Classical spins with compass, Dzyaloshinskii–Moriya and single-ion terms on the 1/5-depleted square lattice, with J₁, K₁, D₁, J₁′ and A

The infinite 1/5-depleted square lattice consists of the integer points (x, y) with x + 2y not divisible by 5, with metric R² = x² + y². Each site has a classical unit vector S in three dimensions, and each pair of class 1 has the energy J₁ S·S′ + K₁(n·S)(n·S′) + D₁ n·(S×S′) and each pair of class 1′ has the energy J₁′ S·S′. For the separation (x, y) from S to S′, n is the shortest integer vector along (x, y, 0). Each site adds A S_z².

class | R² | example | pairs per site
1 | 1 | (1,0) to (2,0) | 1
1′ | 1 | (0,1) to (1,1) | 1/2

Bound the ground-state energy per site, E₀, for (J₁, K₁, D₁, J₁′, A) = (2, 1, −3, −3, −3), (2, 6, 4, −3, −1), (−4, −6, 6, 2, −3) and (−6, 2, 2, −1, 1).

Decimal bounds are rounded outwards (lower ones down, upper ones up). Gaps come from the printed bounds.

The Luttinger–Tisza method relaxes |S| = 1 on every site to ⟨|S|²⟩ = 1 on average. The energy is then a quadratic form in Fourier modes, so E₀ ≥ min λ(k), where λ is the lowest eigenvalue of Λ = ½ Σ M e^(ik·r), summed over the separations r from one sublattice to another, with M the matrix of a bond S·MS′ (and twice the single-ion matrix at r = 0). Here k·r = ux + vy, and the sublattices are those of (0,1), (0,2), (1,0) and (1,1). The nonzero upper entries are
Λ(1x,2x) = Λ(1z,2z) = Λ(3x,4x) = Λ(3z,4z) = (1/2)J₁ e^(iv)
Λ(1x,2z) = Λ(3x,4z) = −(1/2)D₁ e^(iv)
Λ(1x,3x) = Λ(2x,4x) = (1/2)J₁ e^(−iu) + (1/2)K₁ e^(−iu)
Λ(1x,4x) = Λ(1y,4y) = Λ(1z,4z) = (1/2)J₁′ e^(iu)
Λ(1y,2y) = Λ(3y,4y) = (1/2)J₁ e^(iv) + (1/2)K₁ e^(iv)
Λ(1y,3y) = Λ(1z,3z) = Λ(2y,4y) = Λ(2z,4z) = (1/2)J₁ e^(−iu)
Λ(1y,3z) = Λ(2y,4z) = −(1/2)D₁ e^(−iu)
Λ(1z,1z) = Λ(2z,2z) = Λ(3z,3z) = Λ(4z,4z) = A
Λ(1z,2x) = Λ(3z,4x) = (1/2)D₁ e^(iv)
Λ(1z,3y) = Λ(2z,4y) = (1/2)D₁ e^(−iu)
Λ(2x,3x) = Λ(2y,3y) = Λ(2z,3z) = (1/2)J₁′ e^(iv)

Symmetric points of the zone, with some exact eigenvalues, are:
k₁ = (0°, 0°): (−K₁ − J₁′)/2, (K₁ − J₁′)/2, and ten more
k₂ = (36°, 72°)
k₃ = (108°, 36°): (J₁′ − K₁)/2, (K₁ + J₁′)/2, and ten more

For (2, 1, −3, −3, −3), the largest singular value of M is √13 in class 1 and 3 in class 1′, and the single-ion term is at least −3, so term by term E₀ ≥ −√13 − (1/2)·3 − 3 ≥ −8.11.
In floating point, λ = −7.0584, −6.4026, −5.2697 at the symmetric points. The least found is −7.0584, at k₁. A grid of N steps along each reciprocal period misses at most B(2π/N)²/8, where B sums bounds on Λ's second derivatives in those phases. With B = 37/25, the grids N = 8, 64, 8192 (refined only where needed, in interval arithmetic) each have the least λ = −7.05842, and so prove E₀ ≥ −7.18, −7.0603, −7.0585, in 0.5 s.
Noncoplanar spins with periods (2,−1), (1,2), pointing along [180,−180,967] at (1,0); [−180,−180,−967] at (0,1); [180,180,−967] at (1,1); [−180,180,967] at (0,2), have energies per site, coupling by coupling, of (−1.87039, −0.03240, −1.04448, −1.30558, −2.80558) and E ≤ −7.0584. So −7.0585 ≤ E₀ ≤ −7.0584. Relative to the size of the upper bound, the gaps were 15% (terms) and 0.0014% (Luttinger–Tisza, all from the grid and rounding).

For (2, 6, 4, −3, −1), the largest singular value of M is 8 in class 1 and 3 in class 1′, and the single-ion term is at least −1, so term by term E₀ ≥ −8 − (1/2)·3 − 1 = −21/2.
Here λ = −7.0572, −6.5665, −6.2016 at the symmetric points. The least found is −7.1993, at k = (34°, 11.3°). With B = 2, the grids N = 8, 64, 8192 have the least λ = −7.1868, −7.19927, −7.19929, and so prove E₀ ≥ −7.35, −7.2017, −7.1993, in 0.4 s. The eigenvector there is elliptical, with axis ratio 0.62 on the first sublattice.
Noncoplanar spins, optimized in the 24-site cell with periods (−1,3), (9,3) (directions not listed), have energies (−1.4423, −2.0443, −1.9714, −1.3859, −0.3161) and E ≤ −7.1600. So −7.1993 ≤ E₀ ≤ −7.1600. The gaps were 47% (terms) and 0.55% (Luttinger–Tisza).

For (−4, −6, 6, 2, −3), the largest singular value of M is 10 in class 1 and 2 in class 1′, and the single-ion term is at least −3, so term by term E₀ ≥ −10 − (1/2)·2 − 3 = −14.
Here λ = −9.3589, −9.8236, −10.1962 at the symmetric points. The least found is −10.2547, at k = (79.4°, 26.5°). With B = 58/25, the grids N = 8, 64, 8192 have the least λ = −10.2543, −10.2546, −10.2547, and so prove E₀ ≥ −10.44, −10.2574, −10.2548, in 0.6 s. The eigenvector there is elliptical, with axis ratio 0.43 on the first sublattice.
Noncoplanar spins, optimized in the 32-site cell with periods (2,4), (9,−2) (directions not listed), have energies (−3.05509, −0.92770, −3.46490, −0.68999, −2.06319) and E ≤ −10.2008. So −10.2548 ≤ E₀ ≤ −10.2008. The gaps were 37% (terms) and 0.53% (Luttinger–Tisza).

For (−6, 2, 2, −1, 1), the largest singular value of M is √40 in class 1 and 1 in class 1′, and the single-ion term is at least 0, so term by term E₀ ≥ −√40 − (1/2)·1 ≥ −6.83.
Here λ = −5.7749, −5.3425, −4.8723 at the symmetric points. The least found is −5.7749, at k₁. With B = 44/25, the grids N = 8, 64, 8192 each have the least λ = −5.7749, and so prove E₀ ≥ −5.92, −5.7771, −5.7750, in 0.2 s.
Noncoplanar spins with periods (2,−1), (1,2), pointing along [270,−270,1963] at (1,0); [270,270,1963] at (0,1); [−270,−270,1963] at (1,1); [−270,270,1963] at (0,2), have energies (−5.7813, 0.0365, −0.5301, −0.4635, 0.9635) and E ≤ −5.7749. So −5.7750 ≤ E₀ ≤ −5.7749. The gaps were 18% (terms) and 0.0017% (Luttinger–Tisza, all from the grid and rounding).